A sum of squares for the Ising model in a tilted field on the complete bipartite graph of 2 + 4 sites

Each site has a spin ½ with Pauli matrices X, Y, Z, and a string is a product of these. Enclose the lowest eigenvalue E₀ of
  (a) H = 3Z₁Z₃ + 3Z₁Z₄ + 3Z₁Z₅ + 3Z₁Z₆ + 3Z₂Z₃ + 3Z₂Z₄ + 3Z₂Z₅ + 3Z₂Z₆ − 2X₁ − 2X₂ − X₃ − X₄ − X₅ − X₆ − 2Z₁ − 2Z₂ − Z₃ − Z₄ − Z₅ − Z₆
  (b) H = −2Z₁Z₃ − 2Z₁Z₄ − 2Z₁Z₅ − 2Z₁Z₆ − 2Z₂Z₃ − 2Z₂Z₄ − 2Z₂Z₅ − 2Z₂Z₆ − 4X₁ − 4X₂ − 3X₃ − 3X₄ − 3X₅ − 3X₆ − 2Z₁ − 2Z₂ − Z₃ − Z₄ − Z₅ − Z₆

Bounds are rounded outwards (lower ones down, upper ones up). Unless stated otherwise, percentages come from the rounded numbers as printed.

(a) Giving each term its own lowest eigenvalue, E₀ ≥ −40. The aim is to write the energy as a constant plus squares A†A, whose means cannot be negative. H is unchanged by the site permutations (3 4 5 6), (1 2) and (3 4). Average the ground state over the group that these generate, and write ≃ between operators that then have equal means. Then H ≃ 24Z₁Z₃ − 4X₁ − 4X₃ − 4Z₁ − 4Z₃. In A†A, two strings with real coefficients leave a cross term only if they commute, and a relative factor i reverses that. Take
  A₁ = X₄ − iY₁Z₄
    A₁†A₁ = 2 − 2Y₁Y₄ ≃ 2 − 2Y₁Y₃
  A₂ = 6 + 6Z₁Z₅ − X₁ − Z₁ − iZ₁Y₅
    A₂†A₂ = 75 + 72Z₁Z₅ − 12X₁ − 12Z₁ − 12Z₅ − 12X₅ + 2Y₁Y₅ ≃ 75 + 72Z₁Z₃ − 12X₁ − 12Z₁ − 12Z₃ − 12X₃ + 2Y₁Y₃
Let W = A₁†A₁ + A₂†A₂, and compare it with the energy term by term:
operator | coefficient in W | in 3H
Z₁Z₃ | 72 | 72
X₁ | −12 | −12
X₃ | −12 | −12
Z₁ | −12 | −12
Z₃ | −12 | −12
Y₁Y₃ | −2 + 2 = 0 | 0
1 | 2 + 75 = 77 | 0
So 3H ≃ W − 77. As ⟨W⟩ ≥ 0, E₀ ≥ −77/3 ≥ −25.6667.

For an upper bound, take these blocks side by side (unnormalized, with Z = 1 on ↑):
  |↑↓↑⟩ + |↓↑↑⟩ + 7|↓↓↑⟩ + |↓↓↓⟩ on sites 1, 2 and 5, with ⟨X₁⟩ = ⟨X₂⟩ = ⟨X₅⟩ = 7/26, ⟨Z₁⟩ = ⟨Z₂⟩ = −25/26, ⟨Z₅⟩ = 25/26, ⟨Z₁Z₅⟩ = ⟨Z₂Z₅⟩ = −12/13
  |↑⟩ on site 3, with ⟨X₃⟩ = 0, ⟨Z₃⟩ = 1
  |↑⟩ on site 4, with ⟨X₄⟩ = 0, ⟨Z₄⟩ = 1
  |↑⟩ on site 6, with ⟨X₆⟩ = 0, ⟨Z₆⟩ = 1
A term's mean is the product of its parts' means in the blocks. This gives ⟨H⟩ = 3·(−25/26) + 3·(−25/26) + 3·(−12/13) + 3·(−25/26) + 3·(−25/26) + 3·(−25/26) + 3·(−12/13) + 3·(−25/26) − 2·(7/26) − 2·(7/26) − 7/26 − 2·(−25/26) − 2·(−25/26) − 1 − 1 − 25/26 − 1 = −316/13 ≤ −24.3076.

Hence −25.6667 ≤ E₀ ≤ −24.3076, a gap of 5.6% of the trial energy's depth below the spectrum's mean (at 0). Numerically (uncertified) E₀ ≈ −24.6886, so the lower bound has 72% of the slack. Of the unrounded lower bound's slack in the ground state, in shares rounded to add up, the squares in turn hold 68%, 32%.

(b) Term by term, E₀ ≥ −44. Average as before. Then H ≃ −16Z₁Z₃ − 8X₁ − 12X₃ − 4Z₁ − 4Z₃. Take
  A₁ = 8 − 4Z₂Z₅ − 2Z₂Z₆ − 6X₂ − 3Z₂ + Z₅ − 2iY₂Z₄ + 2Z₅Z₆
    A₁†A₁ = 138 − 78Z₂Z₅ − 48Z₂Z₆ − 96X₂ − 56Z₂ + 40Z₅ + 48Z₅Z₆ + 16X₂Z₄Z₅ + 16Z₆ − 16Z₂Z₅Z₆ + 8X₂Z₄Z₆ − 12X₂Z₅ − 24Z₂Z₄ − 24X₂Z₅Z₆ + 12X₂Z₄ ≃ 138 − 150Z₁Z₃ − 96X₁ − 56Z₁ + 56Z₃ + 48Z₃Z₄ − 16Z₁Z₃Z₄
  A₂ = 5 − Z₁Z₄ + Z₁ + 2Z₄ − 9Z₅ + 6iY₅
    A₂†A₂ = 148 − 6Z₁Z₄ + 6Z₁ + 18Z₄ − 90Z₅ + 18Z₁Z₄Z₅ − 18Z₁Z₅ − 36Z₄Z₅ − 108X₅ ≃ 148 − 24Z₁Z₃ + 6Z₁ − 72Z₃ + 18Z₁Z₃Z₄ − 36Z₃Z₄ − 108X₃
Let W = 3A₁†A₁ + 4A₂†A₂:
operator | in W | in 36H
Z₁Z₃ | 3·(−150) + 4·(−24) = −546 | −576
X₁ | 3·(−96) = −288 | −288
X₃ | 4·(−108) = −432 | −432
Z₁ | 3·(−56) + 4·6 = −144 | −144
Z₃ | 3·56 + 4·(−72) = −120 | −144
Z₃Z₄ | 3·48 + 4·(−36) = 0 | 0
Z₁Z₃Z₄ | 3·(−16) + 4·18 = 24 | 0
1 | 3·138 + 4·148 = 1006 | 0
So 36H ≃ W − 1006 − 30Z₁Z₃ − 24Z₃ − 24Z₁Z₃Z₄. As ⟨W⟩ ≥ 0 and no string's mean exceeds 1 in size, E₀ ≥ (−1006 − 30 − 24 − 24)/36 = −271/9 ≥ −30.1112.

For an upper bound, take these blocks side by side:
  4|↑⟩ + |↓⟩ on site 1, with ⟨X₁⟩ = 8/17, ⟨Z₁⟩ = 15/17
  4|↑⟩ + |↓⟩ on site 2, with ⟨X₂⟩ = 8/17, ⟨Z₂⟩ = 15/17
  3|↑⟩ + |↓⟩ on site 3, with ⟨X₃⟩ = 3/5, ⟨Z₃⟩ = 4/5
  3|↑⟩ + |↓⟩ on site 4, with ⟨X₄⟩ = 3/5, ⟨Z₄⟩ = 4/5
  3|↑⟩ + |↓⟩ on site 5, with ⟨X₅⟩ = 3/5, ⟨Z₅⟩ = 4/5
  3|↑⟩ + |↓⟩ on site 6, with ⟨X₆⟩ = 3/5, ⟨Z₆⟩ = 4/5
This gives ⟨H⟩ = −2·(15/17)·(4/5) − 2·(15/17)·(4/5) − 2·(15/17)·(4/5) − 2·(15/17)·(4/5) − 2·(15/17)·(4/5) − 2·(15/17)·(4/5) − 2·(15/17)·(4/5) − 2·(15/17)·(4/5) − 4·(8/17) − 4·(8/17) − 3·(3/5) − 3·(3/5) − 3·(3/5) − 3·(3/5) − 2·(15/17) − 2·(15/17) − 4/5 − 4/5 − 4/5 − 4/5 = −2464/85 ≤ −28.9882.

Hence −30.1112 ≤ E₀ ≤ −28.9882, a gap of 3.9% of the trial energy's depth below the spectrum's mean (at 0). Numerically E₀ ≈ −29.1365, so the lower bound has 87% of the slack. The squares hold 18%, 25%, and the leftover terms 57%.